Bounds on the spread of a π₁ hole in aniline

Aniline, C₆H₇N, is the planar ring C(NH₂)–CH–CH–CH–CH–CH, numbered 1 to 6 in that order, with N7 on C1. The ring atoms lie on a circle in the yz plane, with z pointing from its centre to C1 and numbers increasing from +z towards +y, and outside bonds are radial (120° angles within substituents). Its bonds, and their symmetric copies, are C1–C2 = 1.41, C2–C3 = 1.39, C3–C4 = 1.40, C1–N7 = 1.38, N–H = 1.01 and C–H = 1.09 Å. Ĥ is the Coulomb Hamiltonian of 8 π electrons (42 more are frozen) in 7 orbitals: π₁² π₂² π₃² π₄² of Hartree–Fock (RHF) in cc-pVDZ, and the 3 virtual π combinations closest to the STO-3G space. Its rounded integrals define a finite-basis problem, not the continuum one. Energies are in eV, with totals counted from E(RHF) = −285.754 Eh. The Fock levels are π₁ −14.33 (30% on N7), π₂ −11.89 (40% on N7), π₃ −9.03 (27% each on C2 and C6), π₄ −7.54 (29% on C4), π₅ 6.80 (27% each on C3 and C5), π₆ 7.21 (36% on C1) and π₇ 13.04 (19% on C1). Percentages are uncertified weights of orbitals on atoms and, below, of vectors in excitations i → a of the RHF determinant (only the largest are listed).

ψ is the lowest of 260 ¹A₁ states (in C₂v). An electron is suddenly removed from π₁. Bound the probability F(t) that the ion is left less than t above ψ, from k Lanczos steps on the normalized hole state. Their diagonal and off-diagonal elements a_k and b_k are fixed by its first 2k energy moments (ψ comes from an untimed, verified diagonalization). Bounds are rounded outwards. Widths are taken from the printed bounds; other table entries, intermediate steps and diagnostics use unrounded values.

The π₁ spin orbital has occupation 0.9905, and its hole spreads over 404 ²B₁ states with mean a₁ = 14.468, against Koopmans' 14.33. The variance, b₁² = 3.289², is 26% π₂ π₄ → π₆, 18% π₁ π₄ → π₆ and 16% π₃ π₄ → π₅. By Cantelli, F(10) ≤ 3.289²/(3.289² + 4.468²) ≈ 0.352 and F(22) ≥ 7.532²/(3.289² + 7.532²) ≈ 0.839.

With a₂ = 22.687 and b₂ = 6.275, the orthonormal polynomials at t = 16 are p₁ = 1.532/3.289 = 0.4658 and p₂ = (−6.687×0.4658 − 3.289)/6.275 = −1.0205. So a line at 16 can hold at most 1/(1 + 0.4658² + 1.0205²) ≈ 0.443. It does so when the Lanczos matrix is extended to 3×3 with the diagonal element 16 − 6.275×0.4658/(−1.0205) ≈ 18.9, which gives the rounded weights 0.5183 at 12.2, 0.4427 at 16 and 0.0390 at 27.9. By the Chebyshev–Markov–Stieltjes inequalities, its weight below t, without and with that line, encloses the true one: F(16) is in [0.518, 0.962]. No gap is needed.

The chain goes on with (a, b) = (29.0, 8.9), (34.8, 15.3), …, and 32 steps take 4 ms. The table bounds F(t), and its last row the most that any cell of a fine partition of the energy axis can hold:
t | k = 1 | k = 2 | k = 4 | k = 8 | k = 16 | k = 32
10 | [0, 0.352] | [0, 0.129] | [0, 0.023] | [0, 0.012] | [0, 0.001] | [0, 0.001]
12 | [0, 0.640] | [0, 0.470] | [0, 0.265] | [0, 0.203] | [0, 0.020] | [0.001, 0.002]
13 | [0, 0.835] | [0, 0.816] | [0.001, 0.807] | [0.014, 0.786] | [0.298, 0.730] | [0.675, 0.677]
14 | [0, 0.981] | [0.050, 0.938] | [0.363, 0.858] | [0.468, 0.829] | [0.655, 0.763] | [0.715, 0.737]
15 | [0.025, 1] | [0.306, 0.953] | [0.584, 0.880] | [0.640, 0.852] | [0.695, 0.805] | [0.735, 0.739]
16 | [0.178, 1] | [0.518, 0.962] | [0.671, 0.906] | [0.703, 0.881] | [0.727, 0.850] | [0.779, 0.822]
18 | [0.535, 1] | [0.720, 0.977] | [0.748, 0.961] | [0.767, 0.946] | [0.805, 0.922] | [0.843, 0.888]
22 | [0.839, 1] | [0.852, 0.999] | [0.888, 0.993] | [0.906, 0.989] | [0.922, 0.981] | [0.934, 0.971]
any one line | ≤ 1 | ≤ 0.93 | ≤ 0.82 | ≤ 0.78 | ≤ 0.71 | ≤ 0.68

Diagonalization (uncertified) finds the main lines 0.67 at 12.76 (63% π₁ hole), 0.060 at 13.89 (56% π₄² → π₆), 0.079 at 15.75 (42% π₃ π₄ → π₅) and 0.033 at 17.46 (27% π₂ π₄ → π₆). The widest interval left, at t = 18, is 0.54 eV from the line at 17.46. By k = 32, at least 32% of the π₁ hole is provably outside its strongest line.

For each hole, the same bounds on F at a window's two ends bound the weight in it:
hole | occupation | a₁ | b₁ | k | heaviest Ritz line | window | weight in it
π₁ | 0.990 | 14.47 | 3.29 | 32 | 0.675 at 12.76 | 11 to 15 | [0.734, 0.738]
π₂ | 0.988 | 12.09 | 3.28 | 32 | 0.812 at 10.84 | 9 to 13 | [0.822, 0.824]
π₃ | 0.964 | 9.71 | 3.02 | 32 | 0.919 at 8.89 | 7 to 11 | [0.918, 0.919]
π₄ | 0.969 | 8.09 | 3.22 | 32 | 0.942 at 7.36 | 5 to 9 | [0.942, 0.943]